Li²⁺ in a spherical cavity with a harmonic potential: local-energy bounds

In atomic units, H = −½∇² − 3/r + ½r² acts in the 3D continuum region r < 1, with ψ = 0 at r = 1. Bound E, the lowest level with ℓ = 1, from both sides. Levels are counted within that sector.

Bounds, including intermediate ones, are rounded outwards (lower ones down, upper ones up). Gaps and shortfalls come from the printed numbers.

The term ½r² is at least 0. Removing the wall at r = 1 lowers every level, to the Coulomb level n = 1 + 1 = 2, so E ≥ −3²/(2·2²) = −1.125. A share 0.33 of the kinetic energy holds −3/r above its level n = 2, −1.125/0.33. The other 0.67 sees the empty cavity, whose lowest level exceeds 10.09, so E ≥ 0.67·10.09 − 1.125/0.33 ≥ 3.351. The tangent 3/r ≤ (5/8)/r² + 18/5 turns the empty cavity's Bessel order 3/2 into 1. That function's first positive zero exceeds 3.831, so E ≥ 3.831²/2 − 18/5 ≥ 3.738.

Put r = x and write the radial function as r f(x). On 0 < x < 1,
  Hf = [−x f″ − 4f′ − (6 − x³)f]/(2x).
The boundary condition is f(1) = 0. If f > 0 inside, E lies between the extremes of the local energy e = Hf/f (Barta). For e to stay finite, f needs f′(0) = −(3/2)f(0) (the cusp) and f″(1) = −4f′(1).

For f = a₀ + a₁x + a₂x² + a₃x³ that means 3a₀ + 2a₁ = 0, a₀ + a₁ + a₂ + a₃ = 0 and 2a₁ + 5a₂ + 9a₃ = 0, so f = 8 − 12x + 3x² + x³ = (1 − x)(8 − 4x − x²). Then e = (42 + 6x + 8x² − 4x³ − x⁴)/(16 − 8x − 2x²), which is least at x = 0 and greatest at x = 1, so 2.625 ≤ E ≤ 8.5.

Degree 4 allows:
  f = (1 − x)(10 − 5x − 5x² + 3x³) = 10 − 15x + 8x³ − 3x⁴,
  f′ = −15 + 24x² − 12x³,
  f″ = 48x − 36x²,
  2x·Hf = 90x − 144x² + 46x³ + 3x⁴ + 8x⁶ − 3x⁷,
  e = (90 − 54x − 8x² − 5x³ − 5x⁴ + 3x⁵)/(20 − 10x − 10x² + 6x³).
Expand both polynomials in x^j(1 − x)^(5 − j):
j | numerator | denominator | ratio
0 | 90 | 20 | 4.50
1 | 396 | 90 | 4.40
2 | 676 | 150 | 4.51
3 | 547 | 116 | 4.72
4 | 195 | 42 | 4.64
5 | 21 | 6 | 3.50
The denominators are positive, so f has no other zero and e is a weighted mean of the ratios. Rows 5 and 3 prove 3.50 ≤ E ≤ 4.72.

Degree 7 does better:
  f = (1 − x)(122 − 61x − 61x² + 30x³ + 18x⁴ − 13x⁵ + 2x⁶) = 122 − 183x + 91x³ − 12x⁴ − 31x⁵ + 15x⁶ − 2x⁷,
  f′ = −183 + 273x² − 48x³ − 155x⁴ + 90x⁵ − 14x⁶,
  f″ = 546x − 144x² − 620x³ + 450x⁴ − 84x⁵,
  2x·Hf = 1098x − 1638x² − 88x³ + 1129x⁴ − 624x⁵ + 141x⁶ − 31x⁸ + 15x⁹ − 2x¹⁰,
  e = (1098 − 540x − 628x² + 501x³ − 123x⁴ + 18x⁵ + 18x⁶ − 13x⁷ + 2x⁸)/(244 − 122x − 122x² + 60x³ + 36x⁴ − 26x⁵ + 4x⁶).
Expand both polynomials in x^j(1 − x)^(8 − j):
j | numerator | denominator | ratio
0 | 1098 | 244 | 4.5000
1 | 8244 | 1830 | 4.5049
2 | 26336 | 5856 | 4.4973
3 | 46881 | 10430 | 4.4948
4 | 50922 | 11316 | 4.5000
5 | 34564 | 7672 | 4.5052
6 | 14328 | 3182 | 4.5028
7 | 3326 | 740 | 4.4946
8 | 333 | 74 | 4.5000
Rows 7 and 5, rounded outwards, prove 4.4945 ≤ E ≤ 4.5053. Subdivision sharpens that to 4.4984 ≤ E ≤ 4.5014, with e least near x = 0.93.

The next level in the sector is Δ ≈ 18.3 higher. Polynomials fitted to flatten e about a numerical solution's energy, checked exactly, give:
degree | lower | upper | gap/Δ | seconds
5 | 4.43 | 4.58 | 0.0082 | 0.008
7 | 4.4989 | 4.5011 | 1.2e-4 | 0.01
9 | 4.499990 | 4.500010 | 1.1e-6 | 0.01
11 | 4.49999994 | 4.50000006 | 6.6e-9 | 0.02

At E ≈ 4.500000 the eigenfunction's series begins 1 − 1.5x + 0.75x³ − 0.125x⁴ − 0.188x⁵, and f/122 begins 1 − 1.5x + 0.746x³ − 0.0984x⁴ − 0.254x⁵. The printed f of degree 7 has ⟨r⟩ ≈ 0.5568, against 0.5568 for the eigenfunction (both uncertified). Its bounds are 1.6e-4 Δ apart, while its mean energy agrees with E to 1e-8 Δ. The comparison bounds fall short of the best upper bound by 0.31 Δ (free atom), 0.063 Δ (shared kinetic energy) and 0.042 Δ (inverse-square tangent).

The sector's lowest level of H + gr² is concave in g, with slope ⟨r²⟩. Local-energy bounds put it above 4.533643 at g = 0.1, above 4.466321 at g = −0.1 and below 4.500001 at g = 0. The two chords give 0.33642 ≤ ⟨r²⟩ ≤ 0.33680.